Temple and Schur bounds for Fe₄ as a cubane

All 4 sites are Fe³⁺ (s = 5/2). H = Σ J Sᵢ·Sⱼ over 6 bonds (model values, cm⁻¹):
J = 30 on 1–2, 1–3, 2–3, 2–4
J = 26 on 3–4
J = 20 on 1–4
Bound E(S), the lowest energy of total spin S, and find the ground state's spin.

Bounds are rounded outwards (lower ones down, upper ones up), and the squared elements w and the terms of Schur's sum are rounded up. Errors and differences come from the printed numbers.

With S(…) summing spins, H is H₀ = 20 S₁·S₄ + 26 S(1,4)·S₃ + 30 S(1,3,4)·S₂ plus V = 4 S₁·S₃. If S(1,4) and S(1,3,4) have spins a and b, H₀ has Kambe's levels ε = −3 a(a+1) − 2 b(b+1) + 15 S(S+1) − 420. Also 4 S₁·S₃ ≥ −4×(5/2)×(5/2 + 1) = −35.

By Weyl, a sector's nth level is at least its nth ε − 35; ρ is this bound for n = 2. Its first Kambe state has ⟨H⟩ = η ≥ E, where each bond of V adds J × projection factors × the dot product of the groups it joins. V's squared elements w to other states follow from 6j symbols, and only nonzero ones are listed. Temple gives E ≥ η − Σw/(ρ − η) if η < ρ. The Schur complement gives E ≥ L if L < ρ and Σ w/(ε − 35 − L) ≤ η − L.

S = 0, 6 multiplets: (a, b) = (5, 5/2) at ε = −527.5, (4, 5/2) at −497.5, (3, 5/2) at −473.5, (2, 5/2) at −455.5, …
  η = −527.5 + 4×(1/2)×(−15) = −557.5, and ρ = −532.5.
  To (4, 5/2) at −497.5: w = 4²×275/144 < 30.56
  Temple: E ≥ −557.5 − 30.56/25 ≥ −558.723.
  Schur: L = −558.668 works, as 30.56/26.168 ≤ 1.1679 ≤ 1.168.

S = 1, 15 multiplets: (a, b) = (5, 7/2) at ε = −511.5, (5, 5/2) at −497.5, (4, 7/2) at −481.5, (4, 5/2) at −467.5, …
  η = −511.5 + 4×(1/2)×(−23/2) = −534.5, and ρ = −532.5.
  To (4, 7/2) at −481.5: w = 4²×4 = 64
  Temple: E ≥ −534.5 − 64/2 ≥ −566.500, worse than Weyl's −546.5.
  Schur: L = −537.542 works, as 64/21.042 ≤ 3.0416 ≤ 3.042.

Diagonalization certifies −558.27668 ≤ E(0) ≤ −558.27667. Errors from that upper end, relative to η − E ≈ −557.5 + 558.27667 = 0.77667, with Schur and Ritz keeping the lowest Kambe states exactly:
  Weyl: ≥ −562.5 (544%)
  Temple: ≥ −558.723 (57%)
  1 state: ≥ −558.668 (50%), ≤ −557.5 (100%)
  2 states: ≥ −558.289 (1.6%), ≤ −558.249 (3.6%)
  3 states: ≥ −558.27699 (0.041%), ≤ −558.27591 (0.098%)
Second-order perturbation theory, −557.5 − 30.56/30 ≈ −558.519, is too low by 31% of η − E.

For other spins Weyl gives E(2) ≥ −504.5 from (5, 9/2), E(3) ≥ −436.5 from (5, 11/2), E(4) ≥ −342.5 from (5, 13/2), and no less for the rest. So S = 0 is lowest, by between −537.542 + 558.27667 = 20.73467 and −534.5 + 558.27668 = 23.77668 cm⁻¹.